Two fermions and an impurity in a one-dimensional trap

Two identical fermions A of mass 1 and an atom B of mass 1 move on a continuous line, each in a harmonic trap with ħ = ω = 1. Pairs repel by gδ(x − x′), with g(AB) = 1. E is the third level of odd parity of the internal motion, without the centre of mass's ½.

Bounds are rounded outwards (lower ones down, upper ones up); a tiny safety margin can shift even round values. Gaps come from the printed numbers.

In mass-scaled coordinates this is a plane oscillator, where a pair of reduced mass μ makes a δ line of strength γ = g√μ: 1√(1/2) = 0.70711 for AB. Each ordering fills a wedge of angle φ, with cos²φ = (1/2) × (1/2)/1² = 1/4 (60.00°) for AAB and cos²φ = (1/2) × (1/2)/1² = 1/4 (60.00°) for ABA. Free levels are 2, 4, 4, 6, 6, 6, 8, 8, …, and hard cores on all three pairs give 3 + 180°/60.00° in AAB, so 4 ≤ E ≤ 6.

In the free states with (2, 1) and (0, 3) quanta along and across AA, √π V = 2 × 0.70711 × [[21/128, 0.2842], [0.2842, 63/128]] ≈ [[0.232, 0.402], [0.402, 0.696]], with eigenvalues 0 and 0.928, so first order estimates 4 + 0.928/√π = 4.524.

Weinstein weakens each line by letting it act on only n Hermite modes. With G their free resolvent, each negative eigenvalue of 1/γ + G(ε) is a level lifted above ε. Take ε = 4.08 and the mode x exp(−x²/2), which leaves 2.58 for the motion across. On one line G = Γ(−1.04)/2Γ(−0.54) = −3.454608. Between lines whose directions differ by θ, √π G = Σⱼ C(2j, j) 4⁻ʲ cos²ʲ⁻¹θ (cos²θ − 2j sin²θ)/(2j + 2 − ε):
AB and the other AB, θ = 180° − 60.00°: −√(1/4) × [−1/2.08 + (5/8)/0.08 − (33/128)/1.92 − (85/1024)/3.92 − 0.0246/5.92 + …], so the whole series gives G = −2.022901.
On the normalized difference of the AB modes, 1/γ + G = 1.414214 − 3.454608 + 2.022901 ≈ −0.017. Of three free levels under 4.08, two can stay, so E ≥ 4.08. At 4.13, 0.504 lifts zero of three, too few.

Rayleigh–Ritz with polynomials in each wedge's polar coordinates gives upper bounds. Gaps are relative to the shift from 4, about 0.434.
n | trial functions | lower | upper | gap | time
1 | hard cores | 4.08 | 6.00 | 442% | 40 ms
2 | 12 | 4.43 | 4.81 | 88% | 50 ms
4 | 40 | 4.43376 | 4.43392 | 0.037% | 60 ms
8 | 84 | 4.433874 | 4.433892 | 0.0041% | 70 ms
16 | 180 | 4.4338886 | 4.4338912 | 0.00060% | 0.13 s
32 | 288 | 4.43389076 | 4.43389117 | 9.4×10⁻⁵% | 0.24 s
So 4.43389076 ≤ E ≤ 4.43389117.

The same methods enclose the other low levels of this symmetry.
level | free | bounds (lower at n = 8) | all cores hard
lowest | 2 | [2.493510, 2.493517] | 1 + 180°/60.00° ≈ 4.000 in AAB
second | 4 | [4.000000, 4.000001] | 1 + 180°/60.00° ≈ 4.000 in ABA
fourth | 6 | [6.000000, 6.000001] | 3 + 180°/60.00° ≈ 6.000 in ABA
fifth | 6 | [6.249727, 6.249729] | 1 + 360°/60.00° ≈ 7.000 in AAB
sixth | 6 | [6.399033, 6.399065] | 5 + 180°/60.00° ≈ 8.000 in AAB

Scaling all couplings:
g(AB) | lower at n = 16 | upper
0.1 | 4.0513296 | 4.0513297
0.5 | 4.2375970 | 4.2375975
2 | 4.735626 | 4.735638
10 | 5.560772 | 5.560825